A moment hierarchy for spins 1/2 on a triangulated polyhedron with 22 vertices

All 22 sites have spin s = 1/2. H = Σ J Sᵢ·Sⱼ over 60 bonds:
J = 1 on the path 1–2–…–22, 1–4, 1–6, 1–7, 1–8, 2–4, 2–8, 2–9, 3–9, 3–18, 3–19, 4–6, 4–18, 5–13, 5–17, 5–18, 6–12, 6–13, 7–11, 7–12, 8–10, 8–11, 9–19, 9–20, 10–15, 10–20, 11–14, 11–15, 12–14, 13–16, 13–17, 14–16, 15–20, 15–21, 16–21, 17–21, 17–22, 18–22, 19–22, 20–22
It has 4,194,304 states and 20 site symmetries. Enclose its ground-state energy E₀.

Bounds are rounded outwards (lower ones down, upper ones up). Gaps and percentages come from the printed bounds.

Luttinger–Tisza. As a matrix, J + diag(μ) ⪰ 0 for μ = 2.48 on {1,2,3,7,12,14,16,19,21,22}, 2.47 on {4,6,8,9,11,13,15,17,18,20} and 2.11 on {5,10}. Then H + ½Σ μSᵢ² is a sum of squares, and E₀ ≥ −½Σ μ s(s+1) = −½(10×2.48×0.75 + 10×2.47×0.75 + 2×2.11×0.75) ≥ −20.145. With s² instead, unentangled states have ⟨H⟩ ≥ −6.715.

Or split H into solvable pieces and their symmetry images, and add up the minima. S(A) sums the spins on the sites A:
  0.25 S(1,2,4)² ≥ 0.25×(1/2)×(3/2) = 0.1875 [20 images]
  0.25 S(1,4,6)² ≥ 0.25×(1/2)×(3/2) = 0.1875 [10 images]
  0.25 S(4,5,6)² ≥ 0.25×(1/2)×(3/2) = 0.1875 [10 images]
Pairs in several pieces get their full J: 2×0.5 = 1 on 1–2, 1–4, 1–8, 4–5, 4–6 (and pairs equivalent by symmetry). Subtract the squares' s(s+1) terms, 30×0.75 = 22.5. So E₀ ≥ 20×0.1875 + 10×0.1875 + 10×0.1875 − 22.5 = −15. Luttinger–Tisza's optimum would make 0.25 S(1,4,6)² ≈ 0.00, below its minimum.

Singlets on 1–7, 2–9, 3–19, 4–5, 6–12, 8–10, 11–14, 13–16, 15–20, 17–21, 18–22 give E₀ ≤ −11×0.75 = −8.25.

Matrix-product states of spin 0 keeping 10, 30, 100 and 300 multiplets (4 s) certify E₀ ≤ −11.024, −11.402, −11.517 and −11.525. From below, minimize ⟨H⟩ over moments that obey ⟨O†O⟩ ≥ 0 for O in a growing span of operators, and two commutator conditions that any ground state meets. Quadratics are Sᵢ·Sⱼ, Sᵢ×Sⱼ and the symmetric traceless tensors SᵢᵃSⱼᵇ. Gaps are relative to the best trial energy, −11.525:
  the identity and the 22 spins, which is Luttinger–Tisza with the best μ (21 moments, <0.1 s): E₀ ≥ −20.113, gap 75%
  + quadratics on the 60 bonds (281 moments, 0.1 s): E₀ ≥ −12.588, gap 9.2%
  + quadratics on 150 pairs within distance 2 (1072 moments, 2 s): E₀ ≥ −12.461, gap 8.1%
  + quadratics on all 231 pairs (1230 moments, 4 s): E₀ ≥ −12.414, gap 7.7%
  + ⟨[H, Sᵢ·Sⱼ×Sₖ]⟩ = 0 (1230 moments, 4 s): E₀ ≥ −12.394, gap 7.5%
  + ⟨[O†, [H, O]]⟩ ≥ 0 (1230 moments, 15 s): E₀ ≥ −12.231, gap 6.1%
So −0.5560 ≤ E₀/22 ≤ −0.5238. Entanglement gains at least −6.715 + 11.525 = 4.81, and the enclosure's width, 0.706, is 15% of that.

The quadratics gain 7.699 in reaching −12.414. That bound falls to −12.428 (under 1% of the gain lost) without Sᵢ·Sⱼ, falls to −12.428 (under 1% of the gain lost) without Sᵢ×Sⱼ and falls to −12.428 (under 1% of the gain lost) without the tensors.

Uncertified mean ⟨Sᵢ·Sⱼ⟩ in the last relaxation (trial state in brackets), for 95 of the 231 pairs:
  distance 1: −0.268 (−0.273) on 10 pairs like 1–2, −0.222 (−0.211) on 20 pairs like 1–4, −0.122 (−0.087) on 10 pairs like 1–8, −0.226 (−0.213) on 10 pairs like 4–5, −0.163 (−0.159) on 10 pairs like 4–6
  distance 2: 0.121 (0.104) on 10 pairs like 1–3, 0.130 (0.111) on 10 pairs like 1–5
  distance 3: −0.115 (−0.092) on 10 pairs like 1–14
  distance 4: −0.007 (−0.016) on 5 pairs like 1–21
The pieces' gap of 30% arises as the trial state's unrounded correlations give 0.25 S(1,2,4)² ≈ 0.28 against 0.1875, 0.25 S(1,4,6)² ≈ 0.27 against 0.1875 and 0.25 S(4,5,6)² ≈ 0.27 against 0.1875.

With ⟨H⟩ at most the trial energy, quadratics and commutators certify that in any ground state ⟨Sᵢ·Sⱼ⟩, averaged over the 10 pairs like 1–8, is in [−0.448, 0.091], which leaves its sign open. Likewise S(S+1) ≤ 4.2, so the total spin is at most 1.